Choosing N-representability conditions beyond P, Q and G: the valence electrons of BeSi²⁺ at 4.70 Å

BeSi²⁺, with its nuclei 4.70 Å apart along z. We keep 4 electrons in 8 atom-centred combinations of RHF/cc-pVDZ orbitals, and freeze the other 12. They are 1 = s(Si), 2 = s(Be), 3 = p(Si→Be), 4 = px(Si), 5 = py(Si), 6 = pz(Be), 7 = px(Be), 8 = py(Be).

H = Σ h_pq E_pq + ½ Σ (pq|rs)(E_pq E_rs − δ_qr E_ps), where E_pq = a_p†a_q + b_p†b_q, and a and b annihilate up and down electrons. Our bounds are for this finite model, defined by these rounded integrals, with h_pq = h_qp, (pq|rs) = (qp|rs) = (rs|pq) and all others zero. All energies are in millihartree.
h11 = −1854, h22 = −1133, h33 = −1499, h44 = −1485, h55 = −1485, h66 = −958, h77 = −953, h88 = −953, h12 = 1, h13 = −35, h16 = −8, h23 = −3, h26 = −47, h36 = −12, h47 = −1, h58 = −1
(11|11) = 441, (11|22) = 120, (11|33) = 384, (11|44) = 385, (11|55) = 385, (11|66) = 110, (11|77) = 110, (11|88) = 110, (22|22) = 364, (22|33) = 128, (22|44) = 118, (22|55) = 118, (22|66) = 340, (22|77) = 346, (22|88) = 346, (33|33) = 373, (33|44) = 332, (33|55) = 332, (33|66) = 117, (33|77) = 116, (33|88) = 116, (44|44) = 374, (44|55) = 332, (44|66) = 108, (44|77) = 108, (44|88) = 108, (55|55) = 374, (55|66) = 108, (55|77) = 108, (55|88) = 108, (66|66) = 375, (66|77) = 328, (66|88) = 328, (77|77) = 365, (77|88) = 327, (88|88) = 365
(13|13) = 82, (14|14) = 82, (15|15) = 82, (23|23) = 1, (26|26) = 68, (27|27) = 72, (28|28) = 72, (34|34) = 21, (35|35) = 21, (36|36) = 1, (45|45) = 21, (67|67) = 21, (68|68) = 21, (78|78) = 19
(11|12) = −3, (11|13) = −4, (11|16) = 1, (11|23) = −5, (11|26) = 19, (11|36) = −1, (11|47) = −1, (11|58) = −1, (22|12) = −1, (22|13) = 18, (22|16) = −2, (22|23) = −1, (22|26) = 21, (22|36) = −3, (22|47) = −1, (22|58) = −1, (33|12) = −1, (33|13) = 5, (33|16) = 1, (33|23) = −3, (33|26) = 21, (44|12) = −2, (44|16) = 1, (44|23) = −3, (44|26) = 18, (44|47) = −1, (44|58) = −1, (55|12) = −2, (55|16) = 1, (55|23) = −3, (55|26) = 18, (55|47) = −1, (55|58) = −1, (66|12) = −1, (66|13) = 16, (66|16) = −3, (66|23) = 1, (66|26) = −24, (66|36) = −5, (66|47) = −1, (66|58) = −1, (77|12) = −1, (77|13) = 15, (77|16) = −2, (77|23) = −1, (77|26) = −6, (77|36) = −4, (77|47) = −1, (77|58) = −1, (88|12) = −1, (88|13) = 15, (88|16) = −2, (88|23) = −1, (88|26) = −6, (88|36) = −4, (88|47) = −1, (88|58) = −1
(12|13) = −2, (12|26) = −1, (13|16) = −1, (13|23) = 3, (13|26) = 5, (13|36) = 2, (14|24) = −1, (14|27) = 3, (14|67) = 1, (15|25) = −1, (15|28) = 3, (15|68) = 1, (16|26) = 1, (23|26) = −1, (23|36) = 1, (26|36) = 3, (27|34) = 1, (27|37) = −1, (27|46) = 1, (27|67) = −10, (28|35) = 1, (28|38) = −1, (28|56) = 1, (28|68) = −10

How cheaply can we bound the energy E of the lowest singlet to within 2? The variational 2-RDM (two-electron reduced density matrix) lower bound, or bootstrap, is a semidefinite program. Its unknowns are the one- and two-body moments (expectation values), and it minimizes ⟨H⟩ under conditions that the true state meets. The moments that it finds, the minimizer, need not be those of any state. They can be taken real, and averaged over spin rotations and the changes of orbitals' signs that leave H unchanged. We start with the sum rules ⟨N⟩ = 4, ⟨E_pq N⟩ = 4⟨E_pq⟩ and ⟨S²⟩ = 0, and with ⟨O†O⟩ ≥ 0 for every O that removes two electrons (the P condition), adds two (Q) or moves one (G). At each step we try further conditions, going on to larger ones, up to a limit, if none gains much. We shortlist them by their results, and from that list keep the cheapest that meets the target, or else the cheapest that gains at least three quarters as much as the best.

For orbital 1, say, n1 = E11, q1 = n1 − 1, S1 is its spin, and z1, s1 and d1 project on zero, single and double occupation. A configuration lists the number of electrons in each orbital. The upper bound comes from a truncated configuration-interaction (CI) trial state, here CI in the configurations 21100000, 22000000, 01120000, 01102000, 20100100, 20200000, 11200000 and 21000100, at −4868.95. Its main configurations, with their weights rounded down, are 21100000 95.3%, 01120000 1.4%, 01102000 1.4%, 22000000 0.74%, 20100100 0.47%, 20200000 0.25%. We build several such states with the help of full CI, which is affordable here, and pick one with a small error. Full CI also guides the search, by showing how much is left to gain. Numbers are computed in floating point unless they are called proved. Proved bounds are rounded outwards. Unproved energies and gains can be off by 1 in their last digit, as we round them so that they add up. Working uses the printed numbers, an expectation value given without working uses the unrounded moments, and a 0 may be a small number rounded.

Step 1. P, Q and G give −4876.49, which leaves a gap of 7.54. We show a few of the moments, rounded, in units of 10⁻⁴. We mostly pick ones that differ a lot from the trial state's, or that a test below depends on.
moment | meaning | trial state | minimizer
q2 | excess electrons in s(Be) | 3 | 583
q3 | excess electrons in p(Si→Be) | −42 | −2013
s3 | p(Si→Be) singly occupied | 9863 | 7692
z1 | s(Si) empty | 286 | 427
q2n6 | excess electrons in s(Be) times electrons in pz(Be) | −47 | −330
S1·S2 | spin correlation of s(Si) and s(Be) | −17 | −233
E31² | a pair from s(Si) to p(Si→Be) | 0 | −739
Against the trial state, the minimizer changes the terms of H that move no electrons by +12.5. Among the others, it saves most on moving a pair from s(Si) to p(Si→Be) (−6.1), then a pair from s(Si) to px(Si) (−2.5), then a pair from s(Si) to py(Si) (−2.5).

Erdahl's T1 condition is ⟨O†O + OO†⟩ ≥ 0 for any sum O of products of three annihilators. The three-body terms cancel. T2 is like T1, but for products of a creator followed by two annihilators. The negative eigenvalues of the whole T1 matrix, over spin orbitals, add up to −1524 in those units, with most weight on products of the orbitals 134 (26%), 135 (26%), 226 (17%) and 227 (7%). Those of T2 add up to −7428, led by 2†13 (10%), 1†12 (10%), 1†13 (7%) and 2†14 (7%).

To find the numbered tests, we scan thousands of simple inequalities at the minimizer, and pick a few that it breaks, favouring short ones with a large estimated gain.

(1) The spin of s(Si) can't pair fully with s(Be) and pz(Be) at once. They have spin j ≤ 1, and its product with a spin ½ is at least −(j + 1)/2. So S1·(S2 + S6) ≥ −s1.
⟨s1 + S1·S2 + S1·S6⟩ = 42 + (−233) + (−12) = −203, which is impossible. The trial state gives 5.6.

(2) X = q2 + n6 + 2 n7 + n8 takes integer values, so X² ≥ X.
⟨X⟩ = ⟨q2 + n6 + 2 n7 + n8⟩ = 583 + 353 + 2(119) + 119 = 1293
⟨X²⟩ = ⟨1 + n6 + 4 n7 + n8 − s2 + 2 d6 + 8 d7 + 2 d8 + 2 q2n6 + 4 q2n7 + 2 q2n8 + 4 n6n7 + 2 n6n8 + 4 n7n8⟩ = 10000 + 353 + 4(119) + 119 − 9230 + 2(34) + 8(23) + 2(23) + 2(−330) + 4(−119) + 2(−119) + 4(0) + 2(0) + 4(0) = 642
⟨½X(X − 1)⟩ = ½(642) − ½(1293) = −325.5, which is impossible. The trial state gives 25.

T2′ extends T2 by letting each of its two squares add its own single annihilators, on any of the same orbitals, to O. Braces limit O to some orbitals. Three sets in braces give the orbitals for each of O's three factors. Doublet or quartet limits O to that spin. We can ask that a few orbitals have a positive reduced density matrix, with only the electron numbers and spins that the other orbitals can complete. Its higher moments are new unknowns, shared with any other condition on those orbitals.
A condition's cost is its number of Lagrange multipliers: one for an equation or inequality, and r(r + 1)/2 for each spin block with r rows, which makes 6304 for P, Q and G. Its least eigenvalue is that of its matrix at the current minimizer, in the moments' units, with a row for each distinct product of operators. Its gain is the rise in the bound when we add it and solve again. A density matrix has a row for each allowed state. Higher moments are chosen to make the least eigenvalue as large as possible, even where kept conditions share them.
To search for good orbitals for a type of condition, we estimate the gains of many choices, solve with up to three of the most promising, and list the best. Other candidates may just take the orbitals of a numbered test. In all we solve with 13 conditions, and list 8.
condition | cost | least eigenvalue | gain
(2) alone | 1 | – | 1.09
T1 on {1,3,5} | 37 | −188 | 0.47
T2′ on {1,2} | 81 | −135 | 1.22
density matrix of {1,2,6} | 91 | −17 | 2.19
T2 on {1,6}†{2,3}{1,2,3} | 157 | −240 | 2.00
(1) for every choice of orbitals | 168 | – | 1.24
doublet T1 on {1,2}{2,3,6}{5,6,7} | 496 | −193 | 1.20
density matrix of {1,2,3,6} | 507 | −14 | 3.87
We keep the density matrix of {1,2,3,6}, and the gap falls to 3.67.

Step 2.
moment | meaning | trial state | minimizer
q2 | excess electrons in s(Be) | 3 | 238
q3 | excess electrons in p(Si→Be) | −42 | −1152
s3 | p(Si→Be) singly occupied | 9863 | 8689
S2·S4 | spin correlation of s(Be) and px(Si) | 0 | −358
E31² | a pair from s(Si) to p(Si→Be) | 0 | −332

The negative eigenvalues of T1 add up to −427, led by 145 (31%), 144 (15%), 155 (15%) and 227 (15%). Those of T2 add up to −2873, led by 4†24 (10%), 5†25 (10%), 4†25 (9%) and 5†24 (9%).

(3) W = 5 S2·S4 − 3 S4·S5 vanishes unless px(Si) has an unpaired electron. If only orbital 2 has one too, W ≥ −15/4, and if only 5 has, W ≥ −¾. If both have, W is ½ in the quartet and −4 or 3 in the doublets. So W ≥ −4 s4.
⟨4 s4 + 5 S2·S4 − 3 S4·S5⟩ = 4(354) + 5(−358) − 3(81) = −617, which is impossible. The trial state gives 0.

(4) X = q2 + n6 + n7 + n8, the electrons in s(Be), pz(Be), px(Be) and py(Be) less 1, takes integer values, so X² ≥ X.
⟨X⟩ = ⟨q2 + n6 + n7 + n8⟩ = 238 + 106 + 86 + 86 = 516
⟨X²⟩ = ⟨1 + n6 + n7 + n8 − s2 + 2 d6 + 2 d7 + 2 d8 + 2 q2n6 + 2 q2n7 + 2 q2n8 + 2 n6n7 + 2 n6n8 + 2 n7n8⟩ = 10000 + 106 + 86 + 86 − 9549 + 2(10) + 2(12) + 2(12) + 2(−89) + 2(−86) + 2(−86) + 2(0) + 2(0) + 2(0) = 275
⟨½X(X − 1)⟩ = ½(275) − ½(516) = −120.5, which is impossible. The trial state gives 25. Mixing in 120.5/145.5 ≈ 83% of the trial state would repair it, so alone it can close at most that much of the gap.

We solve with 11 conditions, and list 8.
condition | cost | least eigenvalue | gain
(4) alone | 1 | – | 0.51
T1 on {1,4,5} | 37 | −50 | 0.18
T2 on {4,5}†{2}{4,5} | 46 | −116 | 1.48
T2′ on {2,4} | 81 | −62 | 0.18
density matrix of {2,4,5} | 91 | −12 | 1.48
density matrix of {1,2,6} | 91 | 0 | 0.00
doublet T1 on {4,5}{4,5}{1,2,3,6} | 136 | −66 | 0.38
density matrix of {2,4,5,7} | 507 | −5.9 | 1.51
The last addition has cut the gain of the density matrix of {1,2,6} from 2.19 to 0.00. We keep T2 on {4,5}†{2}{4,5}, and the gap falls to 2.19.

Step 3.
moment | meaning | trial state | minimizer
q3 | excess electrons in p(Si→Be) | −42 | −488
s3 | p(Si→Be) singly occupied | 9863 | 9387
S2·S4 | spin correlation of s(Be) and px(Si) | 0 | −121
E32 | an electron from s(Be) to p(Si→Be) | 1859 | 2477
E31² | a pair from s(Si) to p(Si→Be) | 0 | −152

The negative eigenvalues of T1 add up to −13, led by 223 (62%), 123 (9%), 145 (8%) and 122 (6%). Those of T2 add up to −249, led by 4†24 (10%), 5†25 (10%), 4†25 (8%) and 5†24 (8%).

We solve with 10 conditions, and list 6.
condition | cost | least eigenvalue | gain
T1 on {1,2,3} | 37 | 12 | 0.00
T2′ on {1,2} | 81 | 5.2 | 0.00
doublet T1 on {4,5}{4,5}{1,2,3,5,6} | 171 | −0.49 | 0.00
T2 on {4,5,8}†{2}{4,5,7,8} | 378 | −1.9 | 0.01
density matrix of {2,4,5,7} | 507 | −0.18 | 0.03
density matrix of {1,3,4,5} | 507 | −0.62 | 0.40
We keep the density matrix of {1,3,4,5}, and the gap falls to 1.79.

These three additions cost 1060, and meet the target. Leaving out each addition in turn would lose 0.92, 0.00 and 0.40. So T2 on {4,5}†{2}{4,5}, the costliest that the target can spare, could now be dropped, which would save 46 and leave a gap of 1.79. For comparison, P, Q and G would leave 5.38 with all of T1 at a cost of 15792, or 1.76 with all of T2′ at a cost of 164856.

For the conditions that we kept, the Lagrange multipliers write H as a constant plus terms with nonnegative expectation values (a sum-of-squares certificate, too long to print). Rounding them and the trial state, checking in exact arithmetic and rounding the result outwards proves −4870.74 ≤ E ≤ −4868.94.
Evaluating the certificate in the trial state shows where the remaining gap is, rounded so as to add up: 0.08 in P, 0.37 in G, 1.11 in the density matrix of {1,2,3,6} and 0.23 in the density matrix of {1,3,4,5}. The other conditions have under 0.01 each. Full CI gives −4870.65, so 1.70 of the gap is the trial state's own error.